Temple's bound for H₈⁷⁺ as a piece of the diamond lattice

Nuclei 1–8, each of charge 1, are fixed at (0,1,2), (1,2,1), (2,1,0), (2,3,2), (3,0,1), (3,2,3), (4,1,2) and (5,2,1), in units of 2/√3. An electron in ℝ³, at distances r₁, …, r₈ from them, has H = −½Δ − 1/r₁ − … − 1/r₈ in atomic units. We enclose its ground energy E from a trial function's mean ⟨H⟩ and variance σ².

Bounds are rounded outwards (lower ones down, upper ones up), and gaps come from the printed numbers. Each basis's ⟨H⟩ and Eckart's numerator are rounded up, and ρ and Eckart's denominator down.

The point group C₂h makes the sites within {1,8}, {2,7} and {3–6} equivalent. The distances, which the sums use unrounded, are
site | to 1 | to 2 | to 3 | to 4 | to 5 | to 6 | to 7 | to 8 | others' charge/distance, summed | ⟨H⟩ in its 1s orbital
1 | 0 | 2 | 3.27 | 3.27 | 3.83 | 3.83 | 4.62 | 6 | 2.02 | −2.49
2 | 2 | 0 | 2 | 2 | 3.27 | 3.27 | 3.83 | 4.62 | 2.59 | −3.00
3 | 3.27 | 2 | 0 | 3.27 | 2 | 3.83 | 3.27 | 3.83 | 2.44 | −2.88

The ground state has no node, so the group leaves it unchanged, and all trial functions below are invariant too. If ρ is at most the next level of that symmetry, then ⟨(H−E)(H−ρ)⟩ ≥ 0, so E ≥ ⟨H⟩ − σ²/(ρ − ⟨H⟩) once ⟨H⟩ < ρ. Birman–Schwinger with N Sturmian shells on each of the 8 sites and a bounded tail certifies these floors under the first three such levels:
N | lowest | second | third | time
2 | −5.62 | −5.57 | −5.53 | 50 ms
4 | −3.58 | −3.14 | −2.96 | 60 ms
6 | −3.42 | −2.73 | −2.45 | 0.1 s
8 | −3.40 | −2.66 | −2.36 | 0.4 s
12 | −3.385 | −2.636 | −2.332 | 5.2 s
So take ρ = −2.64.

As a first trial function u, add up
2e^(−0.5rᵢ²) + e^(−3rᵢ²) for i = 1,8;
10e^(−0.5rᵢ²) + 6e^(−3rᵢ²) for i = 2,7;
7e^(−0.5rᵢ²) + 5e^(−3rᵢ²) for i = 3–6.
With T = −½Δ and V = T − H, normalized u has ⟨T⟩ = 0.522, ⟨V⟩ = 3.790, ‖Tu‖² = 0.998, 2⟨Tu,Vu⟩ = 5.386 and ⟨V²⟩ = 15.527. So ⟨H⟩ is in [−3.268, −3.267] and σ² = ‖Hu‖² − ⟨H⟩² ≈ 0.998 − 5.386 + 15.527 − 10.679, from unrounded integrals, is at most 0.460, which gives E ≥ −3.268 − 0.460/0.627 ≥ −4.01.

Now give each site Gaussians with exponents 0.025×2.5ʲ, j = 0–31 for s, 1–10 for p, 1–6 for d and 2–4 for f, and keep their combinations of that symmetry; the interval integrals take 45 s. Temple uses the Ritz vector, and Lehmann's bound is Temple's maximized over the basis, which grows in j or in angular momentum, whichever gives the smaller σ². The split is the percentage of σ² within 0.12 of a site, from 0.12 to 1.2, and beyond 1.2 (uncertified).
basis | size | ⟨H⟩ | σ² ≤ | split | Temple | Lehmann | its gap/(−E)
s, j≤3 | 12 | −3.227 | 0.550 | 30/49/21 | −4.17 | −4.11 | 26%
sp, j≤3 | 33 | −3.333 | 0.364 | 39/52/9 | −3.86 | −3.77 | 13%
sp, j≤6 | 63 | −3.376 | 0.217 | 83/13/4 | −3.68 | −3.62 | 7.2%
sp, j≤10 | 103 | −3.3782 | 0.0526 | 77/8/15 | −3.450 | −3.444 | 1.9%
sp, j≤15 | 118 | −3.3782 | 0.0168 | 27/24/49 | −3.401 | −3.396 | 0.53%
spd, j≤15 | 184 | −3.38189 | 0.00488 | 86/5/9 | −3.3885 | −3.3882 | 0.19%
spd, j≤20 | 199 | −3.38189 | 0.00115 | 39/20/41 | −3.3835 | −3.3833 | 0.042%
spdf, j≤20 | 244 | −3.382014 | 0.000479 | 89/5/6 | −3.38266 | −3.38265 | 0.019%
spdf, j≤25 | 259 | −3.382014 | 0.000101 | 46/26/28 | −3.38216 | −3.38214 | 0.0037%
spdf, j≤31 | 277 | −3.3820143 | 5.98×10⁻⁵ | 9/44/47 | −3.382095 | −3.382083 | 0.0020%
In the last row Temple's bound is 5.98×10⁻⁵/0.742 ≈ 8.1×10⁻⁵ under ⟨H⟩, and beats the Sturmian floor −3.385.

Raising the top exponent from 2.3×10⁶ to 2.2×10⁸ divides σ² by 4.7 and lifts Temple's bound by 0.00050, while the unrounded ⟨H⟩ moves by less than 10⁻⁹. A missing cusp costs variance in proportion to (charge × ψ)² at the site. The best ψ has |ψ| = 0.065 at {1,8}, |ψ| = 0.28 at {2,7} and |ψ| = 0.22 at {3–6}, which, counting every site, predicts shares of 2%, 44% and 54%; within 0.12 of the sites, the row spdf, j≤20 has 2%, 43% and 55%.

Leaving out some of the 277 functions moves the two unrounded bounds as follows:
left out | ⟨H⟩ rises by | Lehmann falls by
j>10 | 6.3×10⁻⁶ | 0.049
exponents up to 0.0625 | 2.2×10⁻⁷ | 1.4×10⁻⁶
p | 0.0017 | 0.013
d | 0.00073 | 0.0027
f | 0.00012 | 0.00059
those on {1,8} | 0.00088 | 0.00097
those on {2,7} | 0.014 | 0.013
those on {3–6} | 0.025 | 0.023

The second level's floor from N = 2, −5.57, is under E itself and can't serve as ρ. With ρ = −3.14 from N = 4, Temple's last gap would be 0.00025 in place of 8.1×10⁻⁵. Ignoring symmetry, ρ couldn't exceed the first excited level, about −3.075 (uncertified), which would widen the gap at least 2.4-fold. Lehmann's method with two levels under ρ = −2.34 gives E ≥ −3.382063. Its floor for the second level of this symmetry, with the second Ritz value, puts that level in [−2.62813, −2.62797], which is [0.75388, 0.75410] above E. By Eckart's inequality, at most (⟨H⟩ − E)/(ρ − E) ≤ 4.9×10⁻⁵/0.742 ≤ 6.7×10⁻⁵ of the last Ritz vector's squared norm lies outside the true state. Altogether −3.382063 ≤ E ≤ −3.3820143.